Is there a bond in the 9kφ state of CH⁶⁺?

An electron in ℝ³ has H = −½Δ − 6/r_A − 1/r_B in atomic units, with A and B fixed R apart. In ξ = (r_A+r_B)/R and η = (r_B−r_A)/R, the level that becomes 9k in the united atom, 9kφ, has axial angular momentum m = 3, one node in ξ and 4 nodes in η. With its energy E(R), does W = E + 6/R have a well, or dip under its limit at infinite R?

Bounds are rounded outwards (lower ones down, upper ones up), with distances after "good to" rounded up. The percentage and the limit on t come from the printed numbers, and are rounded down.

5fφ, 6gφ, 7hφ, 8iφ and 9kφ never cross, so at large R they end at −18/25 (n = 5 on A), −1/2 (n = 6 on A), −18/49 (n = 7 on A), −9/32 (n = 8 on A) and −2/9 (n = 9 on A), 9kφ with parabolic numbers n₁ = 1, n₂ = 4. There W ≈ −2/9 + 5/R − 27/(4R²) + 117/(4R³) (uncertified), which repels at long range through the charges 1 and 5 of the fragments.

With E = −2p²/R², 2r_Ar_B(H−E) is the sum of X = −∂(ξ²−1)∂ + 9/(ξ²−1) + p²(ξ²−1) − 7Rξ on ξ > 1 and Y = −∂(1−η²)∂ + 9/(1−η²) + p²(1−η²) − 5Rη on |η| < 1. X's second eigenvalue α and Y's fifth β grow with p and cancel at the level, so 9kφ lies above a trial energy exactly when α + β > 0 there. On Laguerre and Legendre series, X and Y are diagonal plus a sum of squares. Dropping the squares beyond a cut gives exact floors under α and β, and zeroing the coefficients beyond it gives ceilings. At R = 34, cuts at N Laguerre and L Legendre terms give:
N | L | W ≥ | W ≤ | above −2/9?
3 | 8 | −0.420 | −0.011 | undecided
3 | 10 | −0.295 | −0.036 | undecided
3 | 12 | −0.186 | −0.057 | yes
3 | 14 | −0.102 | −0.071 | yes
4 | 16 | −0.089 | −0.078 | yes
4 | 18 | −0.081 | −0.079 | yes

By the virial theorem the product RE falls as R grows, with slope −⟨−½Δ⟩. So a floor under E at R keeps W ≥ −2/9 inwards as far as (RE + 6)/(−2/9). From R = 120:
E(120) ≥ −0.232, so RW ≥ 120×(−0.232) + 6 = −21.84, good to 99.
E(99) ≥ −0.233, so RW ≥ 99×(−0.233) + 6 = −17.067, good to 77.
E(77) ≥ −0.237, so RW ≥ 77×(−0.237) + 6 = −12.249, good to 56.
E(56) ≥ −0.242, so RW ≥ 56×(−0.242) + 6 = −7.552, good to 34.
E(34) ≥ −0.257, so RW ≥ 34×(−0.257) + 6 = −2.738, good to 13.
E(13) ≥ −0.3, so RW ≥ 13×(−0.3) + 6 = 2.1, which isn't negative.
These 6 steps (80 ms) prove W ≥ −2/9 for all R ≤ 120. They exclude neither a well above −2/9 nor one beyond 120. The 5/R alone would allow steps of 5/(2/9) ≈ 22.5; the first is 21, and the shortest but the last 21.

At R = 34, E ≤ −0.2560 lies at least 0.0337 under −2/9, which is at least 19% of the repulsion 6/34. Multiplying both charges by t and dividing R by t multiplies E by t² and the repulsion by t³, so 9kφ would dip under its limit for t < 0.19.